The mixture A₂₀B in a three-dimensional trap, with Gaussian forces

20 bosons A of mass 1 and one particle B of mass 1 move in ℝ³, each with p²/2m + ½mx² (ħ = ω = 1). A pair at distance r has V = 0.2 exp(−r²/4) for AA and V = −0.4 exp(−r²/4) for AB. E is the ground-state energy.

Bounds, including those on the pairs' levels, are rounded outwards (lower ones down, upper ones up). The gap and percentages come from the printed numbers.

The total mass is 20 + 1 = 21. Post's identity makes H − 3/2 a sum of pair terms ½wp² + ½kr² + V, with k = mm′/21 and w = (m + m′)²/(21mm′). Bazley's projection certifies their levels.
pair | number | k | w | √(wk) | first order | level ≥
AA | 190 | 1/21 | 4/21 | 0.09524 | 0.1429 + 0.1089 | 0.2393
AB | 20 | 1/21 | 4/21 | 0.09524 | 0.1429 − 0.2177 | −0.1093
So E ≥ 1.5 + 190 × 0.2393 − 20 × 0.1093 = 44.7810.

The internal kinetic energy of A₂₀ can be reshared, since any normalized mix of pᵢ − P/N, pⱼ − P′/N′ and two species' relative momentum is conjugate to r, with P and P′ their total momenta. A share s from N bosons of total mass M gives like pairs w = 4s/M, and n unlike pairs √w = Σ√(s(N − 1)²/Mn) + √((M + M′)²/21MM′n). A gives 0.78 (was 20/21) to AA and 0.22 (was 1/21) to AB (0.22 s to optimize).
pair | w, rounded down | √(wk) | first order | level ≥
AA | 0.78 × 1/5 ≥ 0.15600 | 0.08619 | 0.1293 + 0.1143 | 0.2301
AB | [√(0.22 × 361/400) + √(21/400)]² ≥ 0.45524 | 0.147235 | 0.2209 − 0.1694 | 0.0228
Now E ≥ 1.5 + 190 × 0.2301 + 20 × 0.0228 = 45.6750.

From above take exp(−½Σar²), with a = 0.033 for AA and 0.076 for AB. A pair has ⟨r²⟩ = (3/2)R and ⟨exp(−r²/4)⟩ = (1 + R/4)^(−3/2), where R is its resistance in a network of conductances a. Modes within A have stiffness 20 × 0.033 + 1 × 0.076 = 0.736. Energies are rounded up.
pair | R | (3/4)a(1/m + 1/m′) | (3/4)kR | ⟨V⟩ | all such pairs
AA | 2/0.736 ≈ 2.7174 | 0.04950 | 0.09705 | 0.09191 | 45.30740
AB | (19/20)/0.736 + 1/1.520 ≈ 1.9487 | 0.11400 | 0.06960 | −0.22055 | −0.73900
With the centre of mass, E ≤ 46.0684.

So 45.6750 ≤ E ≤ 46.0684. The gap 0.3934 is 1.8% of the trial state's Σ|⟨V⟩| = 21.9, and resharing closed 69% of Post's. Gaussians of the unrounded widths overshoot the reshared levels by totals of 0.3640 for AA and 0.0293 for AB, leaving 0.0001 for the trial state's extra kinetic energy and rounding. Repulsion wins, as E is above the free 31.5.

Changing only AB gives:
V for AB | A's share to AB | Post | reshared | upper
0.4 exp(−r²/4) | 0.032 | 53.151 | 53.163 | 53.752
−0.2 exp(−r²/4) | 0.16 | 47.451 | 47.860 | 48.223
−0.8 exp(−r²/4) | 0.35 | 38.923 | 41.100 | 41.530